Classical Heisenberg spins on the fcc lattice of corners and face centres, with J₁, J₁′, J₂, J₂′ and J₂″

The infinite fcc lattice of corners and face centres consists of the integer points (x, y, z) with no odd coordinate (type A) or two (type B), with metric R² = x² + y² + z². Each site has a classical unit vector S in three dimensions, and H = Σ J Sᵢ·Sⱼ, counting each pair once, with couplings labelled by symmetry class.

class | R² | example | pairs per site
1 | 2 | (0,0,0) to (1,1,0), A–B | 3
1′ | 2 | (1,1,0) to (1,0,1), B–B | 3
2 | 4 | (−1,1,0) to (1,1,0), B–B, ends share 2 class-1 neighbours | 3/2
2′ | 4 | (0,0,0) to (2,0,0), A–A | 3/4
2″ | 4 | (0,1,1) to (2,1,1), B–B, ends share no class-1 neighbours | 3/4

Bound the ground-state energy per site, E₀, for (J₁, J₁′, J₂, J₂′, J₂″) = (12, 13, 2, 8, 3), (−5, −5, 2, −2, 2), (20, −15, 2, 11, −4) and (−4, 3, 3, 3, 2).

The Luttinger–Tisza method relaxes |S| = 1 on every site to ⟨|S|²⟩ = 1 on average. The energy is then a quadratic form in Fourier modes, so E₀ ≥ min λ(k), where λ is the lowest eigenvalue of Λ = ½ Σ J e^(ik·r), summed over the separations r from one sublattice to another. Here k·r = ux + vy + wz, and the sublattices are those of (0,0,0), (0,1,1), (1,0,1) and (1,1,0). The nonzero upper entries are
Λ₁₁ = J₂′(cos 2u + cos 2v + cos 2w)
Λ₁₂ = 2J₁ cos v cos w
Λ₁₃ = 2J₁ cos u cos w
Λ₁₄ = 2J₁ cos u cos v
Λ₂₂ = J₂(cos 2v + cos 2w) + J₂″ cos 2u
Λ₂₃ = 2J₁′ cos u cos v
Λ₂₄ = 2J₁′ cos u cos w
Λ₃₃ = J₂(cos 2u + cos 2w) + J₂″ cos 2v
Λ₃₄ = 2J₁′ cos v cos w
Λ₄₄ = J₂(cos 2u + cos 2v) + J₂″ cos 2w

Symmetric points of the zone, with some exact eigenvalues, are:
k₁ = (0°, 0°, 0°): 2J₂ + J₂″ − 2J₁′ (×2), and two more
k₂ = (90°, 0°, 0°): J₂″ − 2J₁′, 2J₁′ + J₂″, and two more
k₃ = (90°, 90°, 0°): −J₂″ (×2), −J₂′, J₂″ − 2J₂
k₄ = (90°, 90°, 90°): −3J₂′, −2J₂ − J₂″ (×3)

For (12, 13, 2, 8, 3), in terms of each class's mean C = ⟨Sᵢ·Sⱼ⟩, the energy per site is E = 36C₁ + 39C₁′ + 3C₂ + 6C₂′ + (9/4)C₂″ ≥ −345/4. A squared sum of the spins a, b, c, … of a cluster is never negative, and averaging it over the cluster's symmetry images constrains these means. Brackets give the classes of its pairs.
On the regular octahedron a (1,1,0), b (1,0,1), c (0,1,1), d (2,1,1), e (1,2,1), f (1,1,2) [ab, ac, ad, ae, bc, bd, bf, ce, cf, de, df, ef in class 1′; af, be, cd in 2″], ⟨|a + b + c + d + e + f|²⟩ = 6 + 24C₁′ + 6C₂″, so L₁ = 1 + 4C₁′ + C₂″ ≥ 0.
On the regular octahedron a (1,0,−1), b (1,−1,0), c (0,0,0), d (2,0,0), e (1,1,0), f (1,0,1) [ac, ad, bc, bd, ce, cf, de, df in 1; ab, ae, bf, ef in 1′; af, be in 2; cd in 2′], ⟨|a + b + 2c + 2d + e + f|²⟩ = 12 + 32C₁ + 8C₁′ + 4C₂ + 8C₂′, so L₂ = 3 + 8C₁ + 2C₁′ + C₂ + 2C₂′ ≥ 0.
On the sites of L₂, ⟨|a + b + c + d + e + f|²⟩ = 6 + 16C₁ + 8C₁′ + 4C₂ + 2C₂′, so L₃ = 3 + 8C₁ + 4C₁′ + 2C₂ + C₂′ ≥ 0.
On the octahedron a (0,0,0), b (2,0,0), c (1,1,0), d (1,0,1), e (0,1,1), f (2,1,1) [ac, ad, ae, bc, bd, bf in 1; cd, ce, cf, de, df in 1′; ab in 2′; ef in 2″; af, be in a further class 3, with R² = 6], ⟨|a + b + 2c + 2d + e + f|²⟩ = 12 + 20C₁ + 24C₁′ + 2C₂′ + 2C₂″ + 4C₃, so 6 + 10C₁ + 12C₁′ + C₂′ + C₂″ + 2C₃ ≥ 0. On a (0,0,0), b (2,0,0), c (1,1,0), d (1,0,1), e (0,1,1), f (1,2,1), g (1,1,2) [ac, ad, ae, bc, bd in 1; cd, ce, cf, de, dg, ef, eg, fg in 1′; ab in 2′; cg, df in 2″; af, ag, be, bf, bg in 3], ⟨|a + b + 2c + 2d + e − f − g|²⟩ = 13 + 18C₁ + 6C₁′ + 2C₂′ − 8C₂″ − 6C₃ ≥ 0. Adding these two with weights 3 and 1 cancels C₃ and leaves L₄ = 31 + 48C₁ + 42C₁′ + 5C₂′ − 5C₂″ ≥ 0. So E + 93/4 = (519/124)L₁ + (42/31)L₂ + (51/62)L₃ + (12/31)L₄ + (33/62)(1 + C₂′) ≥ 0.
In floating point, λ = −19, −23, −8, −24 at the symmetric points. The least found is −24, at k₄. That is weaker than the bound so far. The eigenvector at (90°, 90°, 90°) would need |S|² = (4, 0, 0, 0) on the sublattices.
Lyons and Kaplan fix ⟨|S|²⟩ on each type of site, so a shift of Λ’s diagonal that sums to zero costs unit spins nothing. Adding 3/4 on A and −1/4 on B lifts the least λ to −93/4, at k₂ and k₄.
Coplanar spins at azimuth k·r + φ on the site at r (one φ for each sublattice), with k = (90°, 0°, 0°), φ = (0°, 180°, 180°, 0°), all at polar angle 90° (as whenever none is given), have C = (−1/3, −1/3, 1/3, 1/3, 1/3) and E = −85/4. Noncoplanar spins, optimized in the 32-site cell with periods (4,0,0), (0,4,0), (0,0,4) (directions not listed), have C = (0, −1/2, 0, −1, 1) and E = −93/4. So E₀ = −93/4. Relative to the size of the upper bound, the gaps were 271% (bonds) and 0 (squares).

For (−5, −5, 2, −2, 2), E = −15C₁ − 15C₁′ + 3C₂ − (3/2)C₂′ + (3/2)C₂″ ≥ −36.
On (1,−1,0), (1,1,0), (1,0,1) [ac, bc in 1′; ab in 2], ⟨|2c − a − b|²⟩ = 6 − 8C₁′ + 2C₂, so L₅ = 3 − 4C₁′ + C₂ ≥ 0.
On (1,1,0), (0,1,1), (2,1,1) [ab, ac in 1′; bc in 2″], ⟨|2a − b − c|²⟩ = 6 − 8C₁′ + 2C₂″, so L₆ = 3 − 4C₁′ + C₂″ ≥ 0.
On (0,0,0), (1,1,0), (1,0,1) [ab, ac in 1; bc in 1′], ⟨|2a − b − c|²⟩ = 6 − 8C₁ + 2C₁′, so L₇ = 3 − 4C₁ + C₁′ ≥ 0. So E + 27 = 3L₅ + (3/2)L₆ + 3L₇ + 3(1 − C₁) + (3/2)(1 − C₂′) ≥ 0.
Here λ = −27.7764, −10.1980, −2, −6 at the symmetric points. The least found is −27.7764, at k₁. That is weaker than the bound so far. The eigenvector at (0°, 0°, 0°) would need |S|² in about the ratio 1 : 0.53 : 0.53 : 0.53 on the sublattices.
Adding 9 on A and −3 on B lifts the least λ to −27, at k₁.
Collinear spins with k = (0°, 0°, 0°), φ = (0°, 0°, 0°, 0°) have C = (1, 1, 1, 1, 1) and E = −27. So E₀ = −27. The gaps were 33% (bonds) and 0 (squares).

For (20, −15, 2, 11, −4), E = 60C₁ − 45C₁′ + 3C₂ + (33/4)C₂′ − 3C₂″ ≥ −477/4. Better, E + 387/4 = (33/8)L₂ + 27(1 + C₁) + (213/4)(1 − C₁′) + (9/8)(1 − C₂) + 3(1 − C₂″) ≥ 0.
Here λ = −96.9401, −34, −11, −33 at the symmetric points. The least found is −96.9401, at k₁. That is weaker than the bound so far. The eigenvector at (0°, 0°, 0°) would need |S|² = (0.8854, 1.0382, 1.0382, 1.0382) on the sublattices.
Adding −39/4 on A and 13/4 on B lifts the least λ to −387/4, at k₁.
Collinear spins with k = (0°, 0°, 0°), φ = (0°, 180°, 180°, 180°) have C = (−1, 1, 1, 1, 1) and E = −387/4. So E₀ = −387/4. The gaps were 23% (bonds) and 0 (squares).

For (−4, 3, 3, 3, 2), E = −12C₁ + 9C₁′ + (9/2)C₂ + (9/4)C₂′ + (3/2)C₂″ ≥ −117/4.
On the sites of L₂, ⟨|a + b − c − d + e + f|²⟩ = 6 − 16C₁ + 8C₁′ + 4C₂ + 2C₂′, so L₈ = 3 − 8C₁ + 4C₁′ + 2C₂ + C₂′ ≥ 0. So E + 33/4 = (3/4)L₁ + (3/2)L₈ + (3/2)(1 + C₂) + (3/4)(1 + C₂′) + (3/4)(1 + C₂″) ≥ 0.
Here λ = −0.4081, −4.5156, −4, −9 at the symmetric points. The least found is −9, at k₄. That is weaker than the bound so far. The eigenvector at (90°, 90°, 90°) would need |S|² = (4, 0, 0, 0) on the sublattices.
Adding 3/4 on A and −1/4 on B lifts the least λ to −33/4, at k₄.
Collinear spins with k = (90°, 90°, 90°), φ = (0°, 0°, 180°, 0°) have C = (0, 0, −1, −1, −1) and E = −33/4. So E₀ = −33/4. The gaps were 255% (bonds) and 0 (squares).